Ground-state phase diagram of the 4-state Potts model on the three-layer fcc(111) film

The infinite three-layer fcc(111) film consists of the integer points (x, y, z) with x − y ≡ z mod 3 and z = 0, 2 (type A) or 1 (type B), with metric R² = x² + xy + y² + 2z². Each site has one of 4 colours s, and H = Σ J δ(sᵢ, sⱼ), counting each pair once, with couplings labelled by symmetry class.

class | R² | example | pairs per site
1 | 3 | (0,0,0) to (1,1,0), A–A | 2
1′ | 3 | (0,0,0) to (1,0,1), A–B | 2
1″ | 3 | (1,0,1) to (0,2,1), B–B | 1

Bound the ground-state energy per site, E₀, for all real J₁, J₁′ and J₁″.

With spatial averages P = ⟨δ(sᵢ, sⱼ)⟩, the energy per site is E = 2J₁P₁ + 2J₁′P₁′ + J₁″P₁″. An inequality that holds in every state of a small cluster can be averaged over all the cluster's symmetry images. That makes it a linear constraint on these moments in any configuration, periodic or not. Below, a, b, c, … are the values on a cluster's sites, in order, and brackets give the classes of their pairs.

On the equilateral triangle a (0,0,0), b (0,−1,1), c (1,0,1) [ab, ac in class 1′; bc in 1″], weights −1, 1, 1 give ⟨Σ N²⟩ = 3 − 4P₁′ + 2P₁″ ≥ 1, or L₁ = 1 − 2P₁′ + P₁″ ≥ 0. Here N is the total weight of the sites of one colour, and 4 integers with a given sum have the least Σ N² when as equal as possible.
On the equilateral triangle a (0,0,0), b (1,1,0), c (1,0,1) [ab in 1; ac, bc in 1′], weights 1, 1, −1 give ⟨Σ N²⟩ = 3 + 2P₁ − 4P₁′ ≥ 1, or L₂ = 1 + P₁ − 2P₁′ ≥ 0.
On the regular tetrahedron a (0,0,0), b (0,−1,1), c (1,0,1), d (−1,1,1) [ab, ac, ad in 1′; bc, bd, cd in 1″], weights −1, 1, 1, 1 give ⟨Σ N²⟩ = 4 − 6P₁′ + 6P₁″ ≥ 1+1, or L₃ = 1 − 3P₁′ + 3P₁″ ≥ 0.
On the regular tetrahedron a (2,−1,0), b (0,0,0), c (1,1,0), d (1,0,1) [ab, ac, bc in 1; ad, bd, cd in 1′], weights 1, 1, 1, −1 give ⟨Σ N²⟩ = 4 + 6P₁ − 6P₁′ ≥ 1+1, or L₄ = 1 + 3P₁ − 3P₁′ ≥ 0.

These, with the obvious P₁ ≥ 0, 1 − P₁ ≥ 0, P₁′ ≥ 0, P₁″ ≥ 0 and 1 − P₁″ ≥ 0, enclose a polytope with 11 vertices. As E is linear, its least value at a vertex bounds E₀ from below.

vertex | k with Lₖ = 0 | P₁ | P₁′ | P₁″ | E
I | 1, 2 | 1 | 1 | 1 | 2J₁ + 2J₁′ + J₁″
II | – | 1 | 0 | 1 | 2J₁ + J₁″
III | 1, 2, 3, 4 | 1/3 | 2/3 | 1/3 | (2J₁ + 4J₁′ + J₁″)/3
IV | 1, 3 | 1 | 2/3 | 1/3 | (6J₁ + 4J₁′ + J₁″)/3
V | 3 | 1 | 1/3 | 0 | (6J₁ + 2J₁′)/3
VI | – | 1 | 0 | 0 | 2J₁
VII | 2, 4 | 1/3 | 2/3 | 1 | (2J₁ + 4J₁′ + 3J₁″)/3
VIII | 4 | 0 | 1/3 | 1 | (2J₁′ + 3J₁″)/3
IX | 3, 4 | 0 | 1/3 | 0 | 2J₁′/3
X | – | 0 | 0 | 1 | J₁″
XI | – | 0 | 0 | 0 | 0

Periodic structures realize these:
I: colour 1 everywhere.
II: colour 1 where z ≡ 0 mod 3; colour 2 for 1; otherwise colour 3 (3-site cell).
III: colour 1 where x + y + z ≡ 0 mod 2; otherwise colour 2 (6-site cell).
IV: colour 1 where 3x + z ≡ 1 mod 9; otherwise colour 2 (9-site cell).
V: colour 1 where 3x + z ≡ 1 mod 9; colour 2 for 7; otherwise colour 3 (9-site cell).
VI: colour 1 where 3x + z ≡ 1 mod 9; colour 2 for 7; colour 3 for 4; otherwise colour 4 (9-site cell).
VII: colour 1 where 3x + z ≡ 0 mod 9; colour 2 for 2; otherwise colour 3 (9-site cell).
VIII: colour 1 where 3x + z ≡ 2 mod 9; colour 2 for 0; colour 3 for 3, 5; otherwise colour 4 (9-site cell).
IX: colour 1 where 3x + z ≡ 0, 2, 4 mod 9; colour 2 for 1, 5, 6; otherwise colour 3 (9-site cell).
X: colour 1 where 3x + z ≡ 0, 5 mod 9; colour 2 for 6, 8; colour 3 for 2, 3; otherwise colour 4 (9-site cell).
XI: colour 1 at (0,0,0), (0,2,1), (2,0,2); colour 2 at (3,0,0), (1,0,1), (1,2,2); colour 3 at (1,1,0), (1,3,1), (3,1,2); otherwise colour 4, with periods (2,2,0), (−2,4,0) (12-site cell).

As all 11 are realized, the bound is always exact. A realized vertex is a ground state wherever no adjacent vertex (in brackets) is lower, for example:
V: 2J₁′ + J₁″ ≥ 0 (IV), J₁′ ≤ 0 (VI), J₁ ≤ 0 (IX).
VI: J₁″ ≥ 0 (II), J₁′ ≥ 0 (V), J₁ ≤ 0 (XI).
VII: 2J₁ + J₁′ ≥ 0 (I), J₁″ ≤ 0 (III), J₁ + J₁′ ≤ 0 (VIII).
VIII: J₁ + J₁′ ≥ 0 (VII), J₁″ ≤ 0 (IX), J₁′ ≤ 0 (X).
IX: 2J₁ + 2J₁′ + J₁″ ≥ 0 (III), J₁ ≥ 0 (V), J₁″ ≥ 0 (VIII), J₁′ ≤ 0 (XI).
X: J₁ ≥ 0 (II), J₁′ ≥ 0 (VIII), J₁″ ≤ 0 (XI).
XI: J₁ ≥ 0 (VI), J₁′ ≥ 0 (IX), J₁″ ≥ 0 (X).

The last table starts from the box in which each moment has its own range, and admits the Lₖ by cluster size. It counts the region's vertices and those that a structure realizes. The searches whose results were kept took under 0.01 s, with candidate clusters and inequalities already listed.

inequalities | vertices | realized | relative volume
none | 8 | 5 | 1.62
up to 3 sites | 8 | 5 | 1.08
up to 4 sites | 11 | 11 | 1.00